Is there a gap in a four-state chain with the moves 03 ↔ 21 and 12 ↔ 30?

Each site of an infinite chain has the states |0⟩, |1⟩, |2⟩, |3⟩, and H = Σhᵢ, where hᵢ acts on 2 consecutive sites as P₁ + 2P₂, with orthogonal projectors on
P₁: 2|03⟩ − 3|21⟩
P₂: |12⟩ − 3|30⟩
Bound Δ, the infimum of the positive spectrum over all finite defects and domain walls between zero-energy states.

All bounds are rounded outwards (lower ones down, upper ones up). The percentage width comes from the printed bounds, as does the percentage after “at least”, which is rounded down.

The moves conserve the counts N(1) − N(2) and N(1) + N(3). Up to period 3, the repeating patterns on which no term acts are 0, 1, 2, 3, 01, 02, 13, 23, 001, 002, 011, 022, 113, 133, 223 and 233.

Upper bounds. H maps a finite defect in such patterns only to other shapes and positions of it, and any positive level among these is at least Δ. A search of thousands of defects for low levels gave these examples:
- …000 12 111…, …000 30 111…, …000 103 111… and …000 210 111… form a closed class, which stays in place. On it 65H = [[58,−39,−30,0], [−39,137,0,−30], [−30,0,20,0], [0,−30,0,45]]. Here there is 1 zero mode, and the next level is (39 − 7√13)/26 ≤ 0.5293.
- …000 103 000…, …000 121 000…, …000 301 000…, …000 1012 000… and …000 2101 000… form a closed class, which stays in place. On it 65H = [[137,−30,0,−39,0], [−30,58,−39,0,0], [0,−39,137,0,−30], [−39,0,0,13,0], [0,0,−30,0,45]]. Here there is 1 zero mode, and the next level is at most 0.4237, a root of 4225x⁴ − 25350x³ + 49660x² − 34905x + 7666.
- …000 10323 000… belongs to a closed class of 35 shapes, which stays in place. Here there is 1 zero mode, and the next level is at most 0.3258.
- …222 1010… reaches more than 1000 shapes. Keeping 3, 10, 40, 200, 1000 of them, always adding the narrowest neighbour (widths up to 3, 10, 40, 200, 1000), and minimizing ⟨H²⟩/⟨H⟩, which ignores zero modes, gives Δ ≤ 0.530, 0.312, 0.280, 0.277, 0.277.

On 3 sites, h₁+h₂ splits the strings on which it acts into connected classes:
003 021 (and 3 more with this spectrum): [[4,−6], [−6,9]]/13, eigenvalues 0, 1
012 030 210 (and 1 more with this spectrum): [[13,−39,0], [−39,137,−30], [0,−30,45]]/65, characteristic polynomial x(65x² − 195x + 94), eigenvalues 0, 0.603, 2.40
032 212 230 (and 1 more with this spectrum): [[20,−30,0], [−30,58,−39], [0,−39,117]]/65, characteristic polynomial x(65x² − 195x + 121), eigenvalues 0, 0.877, 2.12
112 130 (and 3 more with this spectrum): [[1,−3], [−3,9]]/5, eigenvalues 0, 2

A short certificate, checked exactly, is M = 0.5{h₁,h₂} + 0.5{h₂,h₃} + {h₁,h₃} + ΣᵢΣ_P aᵢ(P) g(P) Pᵢ ≥ 0, where h = Σg(P) P:
projector | g | a₁, a₂, a₃ | g − Σa
P₁ | 1 | 0.23, 0.41, 0.22 | 0.14
P₂ | 2 | 0.45, 0.99, 0.42 | 0.14
The anticommutators have total weight 1 at each distance up to 2, as in H², and farther terms commute and have products ≥ 0. So the translates of M add up to at most H² − 0.14H, and Δ ≥ 0.14.

Lower bounds. Let εₘ be the least nonzero level of m consecutive terms with open ends. Terms more than 1 apart commute, so their products are ≥ 0, and ‖h‖ ≤ 2. Squaring the block and adding its translates, as Knabe did, then gives Δ ≥ (mεₘ − 2)/(m − 1), which no length below makes positive. Gosset and Mozgunov's weights j(m + 1 − j) on the terms give (35/32)(ε₅ − 2/7) at m = 5. More flexibly, a semidefinite program makes Σᵢⱼhᵢhⱼ/(m − |i − j|) − γΣhᵢ/m + Y⊗1 − 1⊗Y ≥ 0 on the block, where Y acts on the excited states of m − 1 terms, within each class of strings that they connect. Over all translates Y cancels and only distant products are missing, so H² ≥ γH and Δ ≥ γ.
m | largest matrix | εₘ ≥ | in the class of | Gosset–Mozgunov | unknowns in Y | γ | seconds
2 | 3 | 0.6034 | 012 | none | 2 | fails (≈ −0.070) | 0.02
3 | 6 | 0.4153 | 0123 | none | 20 | 0.221 | 0.2
4 | 10 | 0.3828 | 01232 | none | 146 | 0.255 | 1
5 | 20 | 0.3440 | 010123 | 0.0637 | 940 | 0.266 | 5

What mattered at m = 5. Each version of that inequality is limited by a worst block state (uncertified), whose products at distance 0, 1, … add up to about the best γ, in units of its energy. With Y = 0 it has 15, 16, 38, 16, 15% of its energy on successive terms (averaged over degenerate states), whereas Y forces equal shares.
version | % of its energy in the leading parts of h | products by distance | γ
Y = 0 | P₁: 67, P₂: 33 | 1.327, −1.240, 0.021, 0.0003, ≈0 | 0.109
no products beyond distance 1 | P₁: 67, P₂: 33 | 1.328, −1.147 | 0.180
full | P₁: 70, P₂: 30 | 1.300, −1.042, 0.008, 0.0002, ≈0 | 0.266

So 0.266 ≤ Δ ≤ 0.277, a width of 4.0% of the upper bound. The level ε₅ exceeds Δ by at least 24%.